Building the Kantorovich potential of five electrons on 11 sites of a square lattice

A finite lattice model has five electrons, at most one per site. The sites are A (3,0), B (1,1), C (2,1), D (3,1), E (2,2), F (1,3), G (2,3), H (0,4), J (1,4), K (2,4), L (3,4):

        A
    B C D
      E
    F G
  H J K L

The softened Coulomb pair energy 200/√(r² + 1) is rounded to w = 141, 115, 89, 82, 67, 63, 60, 53, 49, 47, 46, 44, 39 at squared distances r² = 1, 2, 4, 5, 8, 9, 10, 13, 16, 17, 18, 20, 25. The mean occupations are ρ = A 0.9, B 0.5, C 0.8, D 0.9, E 0.6, F 0.3, G 0.3, H 0.1, J 0.2, K 0.2, L 0.2. A plan is a mixture of configurations (lists of occupied sites) with these means, and V is the least mean repulsion of any plan. No quantum state with these occupations has less.

The pair energies are
   B   C   D   E   F   G   H   J   K   L
A 82 115 141  82  53  60  39  44  47  49
B    141  89 115  89  82  60  63  60  53
C        141 141  82  89  53  60  63  60
D            115  67  82  46  53  60  63
E                115 141  67  82  89  82
F                    141 115 141 115  82
G                         82 115 141 115
H                            141  89  63
J                                141  89
K                                    141

Given any potential u on the sites, call a configuration's repulsion minus its sum of u its net energy. If c is the lowest of the 462 net energies, averaging gives V ≥ c + Σ u_i ρ_i. Start from the Hartree potential Σ_{j≠i} w_ij ρ_j, rounded: u = A 375, B 428, C 479, D 438, E 482, F 409, G 449, H 307, J 353, K 372, L 336. The lowest is BDEHL, with c = 753 − 428 − 438 − 482 − 307 − 336 = −1238, so V ≥ −1238 + 2118.4 = 880.4.

If every lowest configuration has at most k electrons in a set S, but ρ(S) > k, raising u on S by δ gains δ(ρ(S) − k), until a fuller configuration ties. Each step scans many sets for an S with a large gain. It lists the configurations that are lowest, then one that ties with them soonest and its present net energy.
1. S = ABCDE has ρ = 3.7 but gets 3 from BDEHL. ABDEK has 4 there, at 880 − 375 − 428 − 438 − 482 − 372 = −1215, so δ = 23. Now u = (398, 451, 502, 461, 505, 409, 449, 307, 353, 372, 336), c = −1307, V ≥ 896.5.
2. S = ACD has ρ = 2.6 but gets at most 2 from ABDEK, BDEHL. ACDGH has 3 there, at 848 − 398 − 502 − 461 − 449 − 307 = −1269, so δ = 38. Now u = (436, 451, 540, 499, 505, 409, 449, 307, 353, 372, 336), c = −1383, V ≥ 919.3.
3. S = ABCDEFGL has ρ = 4.5 but gets 4 from ABDEK, ACDGH. BCDFL has 5 there, at 867 − 451 − 540 − 499 − 409 − 336 = −1368, so δ = 15. Now u = (451, 466, 555, 514, 520, 424, 464, 307, 353, 372, 351), c = −1443, V ≥ 926.8.
4. S = CDE has ρ = 2.3 but gets 2 from ABDEK, ACDGH, BCDFL. ACDEJ has 3 there, at 974 − 451 − 555 − 514 − 520 − 353 = −1419, so δ = 24. Now u = (451, 466, 579, 538, 544, 424, 464, 307, 353, 372, 351), c = −1491, V ≥ 934.
5. S = ABC has ρ = 2.2 but gets 2 from ABDEK, ACDEJ, ACDGH, BCDFL. ABCEK has 3 there, at 935 − 451 − 466 − 579 − 544 − 372 = −1477, so δ = 14. Now u = (465, 480, 593, 538, 544, 424, 464, 307, 353, 372, 351), c = −1519, V ≥ 936.8.
6. S = ABCDEFH has ρ = 4.1 but gets 4 from ABCEK, ABDEK, ACDEJ, ACDGH, BCDFL. ACDEF has 5 there, at 1052 − 465 − 593 − 538 − 544 − 424 = −1512, so δ = 7. Now u = (472, 487, 600, 545, 551, 431, 464, 314, 353, 372, 351), c = −1547, V ≥ 937.5.
7. S = EGL has ρ = 1.1 but gets 1 from ABCEK, ABDEK, ACDEF, ACDEJ, ACDGH, BCDFL. ACEFL has 2 there, at 861 − 472 − 600 − 551 − 431 − 351 = −1544, so δ = 3. Now u = (472, 487, 600, 545, 554, 431, 467, 314, 353, 372, 354), c = −1550, V ≥ 937.8.
8. S = ABFGJ has ρ = 2.2 but gets 2 from ABCEK, ABDEK, ACDEF, ACDEJ, ACDGH, ACEFL, BCDFL. ABCDG has 3 there, at 1022 − 472 − 487 − 600 − 545 − 467 = −1549, so δ = 1. Now u = (473, 488, 600, 545, 554, 432, 468, 314, 354, 372, 354), c = −1552, V ≥ 938.

The lowest configurations can now be mixed into ρ, and such a plan attains the bound:
probability | configuration | repulsion | sum of u
0.2 | ABCDG | 82 + 115 + 141 + 60 + 141 + 89 + 82 + 141 + 89 + 82 = 1022 | 2574
0.2 | ABDEK | 82 + 141 + 82 + 47 + 89 + 115 + 60 + 115 + 60 + 89 = 880 | 2432
0.2 | ACDEJ | 115 + 141 + 82 + 44 + 141 + 141 + 60 + 115 + 53 + 82 = 974 | 2526
0.1 | ACDEF | 115 + 141 + 82 + 53 + 141 + 141 + 82 + 115 + 67 + 115 = 1052 | 2604
0.1 | ACDGH | 115 + 141 + 60 + 39 + 141 + 89 + 53 + 82 + 46 + 82 = 848 | 2400
0.1 | ACEFL | 115 + 82 + 53 + 49 + 141 + 82 + 60 + 115 + 82 + 82 = 861 | 2413
0.1 | BCDFL | 141 + 89 + 89 + 53 + 141 + 82 + 60 + 67 + 63 + 82 = 867 | 2419
Hence V = 0.2·1022 + 0.2·880 + 0.2·974 + 0.1·1052 + 0.1·848 + 0.1·861 + 0.1·867 = 938, which is 120.82 below the mean field, Σ_{i<j} w_ij ρ_i ρ_j = 1058.82. Relative to that 120.82, the gap was 48% initially, 15% after step 2, 3.3% after step 4, 0.41% after step 6 and 0.17% after step 7.

Other starting points would have given:
trial potential | u, rounded | lowest | V ≥ | gap
zero | 0, 0, 0, 0, 0, 0, 0, 0, 0, 0, 0 | ABHJL, ABHKL | 683 | 211%
the Fermi–Amaldi potential, 4/5 of Σ_{j≠i} w_ij ρ_j | 300, 343, 383, 350, 385, 327, 359, 245, 282, 298, 269 | ABEHL | 844 | 78%
the potential of ρ less the one unit of charge nearest the site (its own first) | 361, 358, 451, 424, 425, 315, 351, 210, 245, 262, 247 | ABDEK | 922.9 | 12%